A moment hierarchy for spins 3/2 on a 10-site fragment of the face-centred cubic lattice

All 10 sites have spin s = 3/2. H = Σ J Sᵢ·Sⱼ over 15 bonds:
J = 1 on 1–2, 1–5, 2–3, 2–4, 2–5, 3–5, 4–6, 5–6, 5–7, 6–8, 6–9, 6–10, 7–9, 8–9, 9–10
It has 1,048,576 states and 8 site symmetries. Enclose its ground-state energy E₀.

Bounds are rounded outwards (lower ones down, upper ones up). Gaps and percentages come from the printed bounds.

Luttinger–Tisza. As a matrix, J + diag(μ) ⪰ 0 for μ = 1.46 on {1,3,8,10}, 2.33 on {2,9}, 1.86 on {4,7} and 2.99 on {5,6}. Then H + ½Σ μSᵢ² is a sum of squares, and E₀ ≥ −½Σ μ s(s+1) = −½(4×1.46×3.75 + 2×2.33×3.75 + 2×1.86×3.75 + 2×2.99×3.75) ≥ −37.875. With s² instead, unentangled states have ⟨H⟩ ≥ −22.725.

Or split H into solvable pieces and their symmetry images, and add up the minima. S(A) sums the spins on the sites A:
  0.5 S₅·S(1,3,6,7) ≥ −0.5×(3/2)×(6 + 1) = −5.25; likewise S₆·S(4,5,8,10)
  0.5 S₂·S(1,3,4) ≥ −0.5×(3/2)×(9/2 + 1) = −4.125; likewise S₉·S(7,8,10)
  0.25 S(1,2,5)² ≥ 0.25×(1/2)×(3/2) = 0.1875; likewise S(2,3,5)², S(6,8,9)² and S(6,9,10)²
  0.5 S₄·S(2,6) ≥ −0.5×(3/2)×(3 + 1) = −3; likewise S₇·S(5,9)
Pairs in several pieces get their full J: 2×0.5 = 1 on 1–2, 1–5, 2–4, 2–5, 4–6, 5–6 (and pairs equivalent by symmetry). Subtract the squares' s(s+1) terms, 3×3.75 = 11.25. So E₀ ≥ −2×5.25 − 2×4.125 + 4×0.1875 − 2×3 − 11.25 = −35.25. Luttinger–Tisza's optimum would make 0.5 S₄·S(2,6) ≈ −3.47, below its minimum.

From above, couple spins of sizes a and b to c (a ⊗ b → c), step by step. In a coupled state Sᵢ acts as gᵢS(A) (projection theorem), with g = 1 at first. Joining A to B adds the energy K times the product S(A)·S(B), where K = Σ J gᵢgⱼ over the bonds between them:
  Align S(1,3,7) to 9/2: g = 1/3.
  Align S(2,9) to 3: g = 1/2.
  Align S(4,8,10) to 9/2: g = 1/3.
  S(1,3,7) with S₅, 9/2 ⊗ 3/2 → 3: product (12 − 24.75 − 3.75)/2 = −8.25, K = 3×1×(1/3) = 1, energy −8.25; g scales by (24.75 − 8.25)/12 = 11/8 and −3/8.
  S(4,8,10) with S₆, 9/2 ⊗ 3/2 → 3: product (12 − 24.75 − 3.75)/2 = −8.25, K = 3×1×(1/3) = 1, energy −8.25; g scales by (24.75 − 8.25)/12 = 11/8 and −3/8.
  S(1,3,5,7) with S(4,6,8,10), 3 ⊗ 3 → 6: product (42 − 12 − 12)/2 = 9, K = 1×(−3/8)×(−3/8) = 9/64, energy 81/64; g scales by 1/2 and 1/2.
  S(1,3…8,10) with S(2,9), 6 ⊗ 3 → 3: product (12 − 42 − 12)/2 = −21, K = 6×1×(11/48)×(1/2) + 2×1×(−3/16)×(1/2) = 0.5, energy −10.5.
So E₀ ≤ −2×8.25 + 81/64 − 10.5 = −1647/64, with S = 3.

Matrix-product states of spin 3 keeping 10, 30 and 89 multiplets (0.9 s) certify E₀ ≤ −27.944, −28.056 and −28.057. From below, minimize ⟨H⟩ over moments that obey ⟨O†O⟩ ≥ 0 for O in a growing span of operators, and two commutator conditions that any ground state meets. Quadratics are Sᵢ·Sⱼ, Sᵢ×Sⱼ and the symmetric traceless tensors SᵢᵃSⱼᵇ (also with i = j). Gaps are relative to the best trial energy, −28.057:
  the identity and the 10 spins, which is Luttinger–Tisza with the best μ (17 moments, <0.1 s): E₀ ≥ −37.737, gap 35%
  + quadratics on the 15 bonds (135 moments, <0.1 s): E₀ ≥ −29.629, gap 5.6%
  + quadratics on 35 pairs within distance 2 (280 moments, 0.2 s): E₀ ≥ −28.783, gap 2.6%
  + quadratics on all 45 pairs (290 moments, 0.2 s): E₀ ≥ −28.643, gap 2.1%
  + ⟨[H, Sᵢ·Sⱼ×Sₖ]⟩ = 0 (290 moments, 0.2 s): E₀ ≥ −28.593, gap 1.9%
  + ⟨[O†, [H, O]]⟩ ≥ 0 (290 moments, 0.6 s): E₀ ≥ −28.540, gap 1.7%
  + Sᵢ(Sⱼ·Sₖ) and Sᵢ·Sⱼ×Sₖ on connected sites (1302 moments, 2 s): E₀ ≥ −28.234, gap 0.63%
So −2.8234 ≤ E₀/10 ≤ −2.8057. Entanglement gains at least −22.725 + 28.057 = 5.332, and the enclosure's width, 0.177, is 3.3% of that.

The quadratics gain 9.094 in reaching −28.643. That bound falls to −29.673 (11% of the gain lost) without Sᵢ·Sⱼ, falls to −34.541 (65% of the gain lost) without Sᵢ×Sⱼ and falls to −28.649 (under 1% of the gain lost) without the tensors.

Uncertified mean ⟨Sᵢ·Sⱼ⟩ in the last relaxation (trial state in brackets), for 21 of the 45 pairs:
  distance 1: −2.24 (−2.23) on 4 pairs like 1–2, −2.20 (−2.36) on 4 pairs like 1–5, −2.59 (−2.48) on 2 pairs like 2–4, 0.53 (0.75) on 2 pairs like 2–5, −2.52 (−2.56) on 2 pairs like 4–6, −1.33 (−1.14) on 5–6
  distance 2: 2.25 (2.25) on 2 pairs like 1–3
  distance 3: 1.16 (0.90) on 4 pairs like 1–8
The pieces' gap of 26% arises as the trial state's unrounded correlations give 0.5 S₅·S(1,3,6,7) ≈ −4.2 against −5.25, 0.5 S₂·S(1,3,4) ≈ −3.47 against −4.125, 0.25 S(1,2,5)² ≈ 0.89 against 0.1875 and 0.5 S₄·S(2,6) ≈ −2.52 against −3.

With ⟨H⟩ at most the trial energy, quadratics and commutators certify that in any ground state ⟨Sᵢ·Sⱼ⟩, averaged over the 2 pairs like 2–5, is in [−0.63, 1.35], which leaves its sign open. Likewise 6.1 ≤ S(S+1) ≤ 23.3, so the total spin is between 3 and 4.